Quantum free energy of two coupled double wells at T = 1

With ħ and Boltzmann's constant 1, H = (p_x² + p_y²)/2 + V on the whole plane, and V = −(1/2)x² − (1/4)xy − (1/2)y² + x⁴ + y⁴. Bound F = −T ln Z, where Z = tr e^(−H/T).

Bounds are rounded outwards (lower ones down, upper ones up), and the gaps between them come from the printed numbers, unless stated otherwise.

Take a Gaussian state centred at 0 with covariances [3/8, 0; 0, 3/8] in position and [4/3, 0; 0, 4/3] in momentum. By Wick, ⟨x⁴⟩ = 27/64, ⟨y⁴⟩ = 27/64, ⟨x²⟩ = 3/8, ⟨xy⟩ = 0 and ⟨y²⟩ = 3/8, so ⟨H⟩ = 4/3 + 27/64 + 27/64 − 3/16 − 3/16 = 173/96. The covariances' product has eigenvalues (n + ½)² = 1/2, 1/2, and those Bose occupations give the entropy S = Σ[(n + 1)ln(n + 1) − n ln n] ≈ 1.1066. Any state has ⟨H⟩ − TS ≥ F (Gibbs–Bogoliubov), so F ≤ 0.6955.

Oscillator states |n,m⟩ of frequencies 7/4 and 7/4 have ⟨H⟩ = (24/49)n² + (24/49)m² + (423/392)n + (423/392)m + 423/392, whose lowest values are 1.079, 2.648, 2.648, 4.217, 5.196, 5.196. By Peierls's inequality their Boltzmann factors sum to at most Z, so all those with n, m ≤ 17 together give F ≤ 0.6732.

From below, V = (5/6)x² − (1/4)xy + (5/6)y² − 8/9 + P with P = (x² − 2/3)² + (y² − 2/3)² ≥ 0. Dropping P lowers every level, and leaves a harmonic well with floor −8/9, Hessian [5/3, −1/4; −1/4, 5/3] and ω² = 17/12, 23/12. The floor plus Σ T ln(2 sinh(ω/2T)), about −0.8889 + 0.2325 + 0.4039, gives F ≥ −0.2525.

Golden–Thompson, tr e^(A+B) ≤ tr e^A e^B, puts F above its classical value: Z ≤ (T/2π) ∫e^(−V/T). The first factor is 0.159155, and interval arithmetic puts the integral at most 4.8097, so F ≥ 0.2672.

Jensen's inequality for paths about their centroid (Feynman–Hibbs) smears V with variance 1/(12T) = 1/12 into x⁴ + y⁴ − (1/4)xy − 1/24. The same formula then bounds Z from below, with an integral of at least 3.438, so F ≤ 0.6030.

Another split, picked for its gap in a larger basis, is V = (9/2)x² − (1/4)xy + (9/2)y² − 25/2 + P with P = (x² − 5/2)² + (y² − 5/2)². Now keep P, and let Π project on the harmonic well's states of few quanta. The levels of ΠHΠ bound F from above. Replacing P by the smaller PΠ(ΠPΠ)⁻¹ΠP (Bazley–Fox) bounds it from below, and changes only finitely many harmonic levels, so the rest sum exactly. Gaps are relative to the estimated mean energy above V's minimum, Δ ≈ 1.93.
quanta | states | F ≥ | F ≤ | gap/Δ | time
1 | 3 | −4.747 | 1.179 | 307% | <0.01 s
2 | 6 | −2.234 | 0.806 | 158% | <0.01 s
4 | 15 | 0.482 | 0.605 | 6.4% | <0.01 s
6 | 28 | 0.5783 | 0.5832 | 0.25% | 0.01 s
8 | 45 | 0.58043 | 0.58084 | 0.021% | 0.01 s
12 | 91 | 0.5805639 | 0.5805688 | 0.00025% | 0.04 s
16 | 153 | 0.5805652 | 0.5805654 | 1.0×10⁻⁵% | 0.09 s
With 28 states the first levels lie in [1.0272, 1.0276], [2.447, 2.456], [2.611, 2.619], [4.010, 4.020], [4.69, 4.71], [4.72, 4.74]. With the first split, 45 states would leave an unrounded gap of 0.82% of Δ. That split's harmonic bound beats the first row's lower bound.

These are the bounds on F over a range of temperatures, with each simple method's parameters chosen anew.
T | harmonic: F ≥ | classical: F ≥ | 153 states | Gaussian: F ≤ | Peierls: F ≤ | Hibbs: F ≤
2 | −2.382 | −1.303 | [−1.073, −1.072] | −0.829 | −0.916 | −1.066
1 | −0.253 | 0.267 | [0.580, 0.581] | 0.696 | 0.674 | 0.603
1/2 | 0.361 | 0.559 | [0.978, 0.979] | 1.037 | 1.035 | 1.051
1/4 | 0.481 | 0.462 | [1.026, 1.027] | 1.073 | 1.073 | 1.332